Temple's bound by hand for the lowest S level of charges −3, −1, +7 with masses 1, 1, ∞

Particles 1, 2 and 3 have charges −3, −1, +7 and masses 1, 1, ∞, and move in continuous space. With ħ = 1,
H = p₁²/2 + p₂²/2 − 21/r₁ − 7/r₂ + 3/r₁₂,
where r₁ and r₂ are measured from particle 3.
The S sector has L = 0 and even parity. Its continuum starts at E∞ = −220.5, the 1s energy of the pair (1, 3). Enclose its lowest level E₁ with a single exponential, relative to the binding energy B = E∞ − E₁.

Bounds are rounded outwards (lower ones down, upper ones up). Gaps and the final percentages come from the printed numbers.

The next level. Removing the positive term 3/r₁₂ lowers the first levels to −245 (1s1s), −226.625 (1s2s) and −223.222… (1s3s). On 1s1s and 1s2s, r₁₂ has the matrix D ≈ [0.2288, −0.07696; −0.07696, 0.8609], and by Cauchy–Schwarz 1/r₁₂ is at least the operator that is D⁻¹ on them and 0 elsewhere (Bazley's projection). Adding 3D⁻¹ to their energies gives [−231.482, 1.208; 1.208, −223.032], with eigenvalues −231.651 and −222.863. 1s3s and the higher states stay put, so, rounding down, E₂ ≥ −223.23. With no level in between, (H − E₁)(H + 223.23) ≥ 0, which is Temple's E₁ ≥ ⟨H⟩ − σ²/(−223.23 − ⟨H⟩) for a state with ⟨H⟩ < −223.23 and variance σ².

An uncorrelated function. Take φ = exp(−21r₁ − 1.5r₂), with θᵢ the angle at particle i:
Hφ/φ = −221.625 − 5.5/r₂ + 3/r₁₂.
Here ⟨1/r₂⟩ = 1.5 and ⟨1/r₁₂⟩ = 1673/1125, so ⟨H⟩ ≈ −221.6250 − 8.2500 + 4.4613 = −225.4137, which rounds up to −225.413. Also ⟨1/r₁₂²⟩ = 19306/4225 − (76832/823875) ln(14) ≈ 4.323, ⟨1/r₂²⟩ = 4.5 and ⟨1/(r₂r₁₂)⟩ = 4.06. The covariances of 1/r₂ and 1/r₁₂ are
[2.25, 1.83; 1.83, 2.11].
Weighted by the coefficients in Hφ/φ, the diagonal gives 68.1 + 19.0 and the cross terms −60.4, so σ² ≈ 26.7. Subtracting 26.7/2.183 gives −237.65 ≤ E₁ ≤ −225.413.

A correlated function. Take φ = exp(−21r₁ − 1.5r₂ + 0.05r₁₂):
Hφ/φ = −221.6275 − 5.5/r₂ + 2.9/r₁₂ + 1.05 cos θ₁ + 0.075 cos θ₂.
Here ⟨1/r₂⟩ ≈ 1.4504, ⟨1/r₁₂⟩ ≈ 1.4379, ⟨cos θ₁⟩ ≈ 0.070852 and ⟨cos θ₂⟩ ≈ 0.99193, so ⟨H⟩ ≈ −221.6275 − 7.9772 + 4.1699 + 0.0744 + 0.0744 = −225.286. The covariances of 1/r₂, 1/r₁₂, cos θ₁ and cos θ₂ are
[2.107, 1.721, 0.08194, −0.03219; 1.721, 1.975, −0.002194, −0.03071; 0.08194, −0.002194, 0.3322, −0.001462; −0.03219, −0.03071, −0.001462, 0.001592].
Weighted by the coefficients in Hφ/φ, the diagonal gives 63.74 + 16.61 + 0.37 + 0.000009 and the cross terms −55.85, so σ² ≈ 24.87. Subtracting 24.87/2.056 gives −237.39 ≤ E₁ ≤ −225.286.

For scale, a separate calculation with 91 Hylleraas terms gives −229.2668 ≤ E₁ ≤ −229.2627, whose upper end gives B ≈ 8.76. These are several choices of exp(−αr₁ − βr₂ + γr₁₂), some tuned on a coarse grid:
choice | α, β, γ | E₁ ≤ | σ² | E₁ ≥ | gap/B
hydrogenic | 21, 7, 0 | −226.296 | 277.3 | −316.8 | 10
tuned for ⟨H⟩ at γ = 0 | 21, 4.5, 0 | −229.14 | 94.8 | −245.19 | 1.8
tuned for Temple at γ = 0 | 21, 1.5, 0 | −225.413 | 26.7 | −237.65 | 1.4
tuned for ⟨H⟩ | 21, 4.5, 0.2 | −229.17 | 68.4 | −240.69 | 1.3
tuned for Temple | 21, 1.5, 0.05 | −225.286 | 24.87 | −237.39 | 1.4
exact cusps | 21, 7, 1.5 | −227.89 | 292 | −290.6 | 7.2

One more term, ψ = (1 + t f) exp(−21r₁ − 1.5r₂ + 0.05r₁₂), with t chosen for the lower bound:
f | t | E₁ ≤ | σ² | E₁ ≥ | gap/B
r₁₂² | −0.014 | −225.36 | 25.43 | −237.30 | 1.4
The table leaves out f = r₁₂, r₁r₂ cos θ₃, (r₁ − r₂)², r₁r₂, r₁, r₂, r₂² and (r₁₂ − r₂), each of which removes under 3% of the lower bound's error. For f = r₁₂², in Lehmann's form, E₁ ≥ −223.23 + ‖(H + 223.23)ψ‖²/⟨ψ|H + 223.23|ψ⟩ ≈ −223.23 − (29.10 + 34.50t + 925.4t²)/(2.056 + 0.4468t − 8.226t²), which at t = −0.014 is at least −237.30.

Measured from −229.2627, that function's upper bound is 45% of B higher and its lower bound 92% lower, against 180% without repulsion. Bazley's small matrix itself gives E₁ ≥ −231.66, which is 27% lower, and so beats every Temple bound from these one- and two-term functions.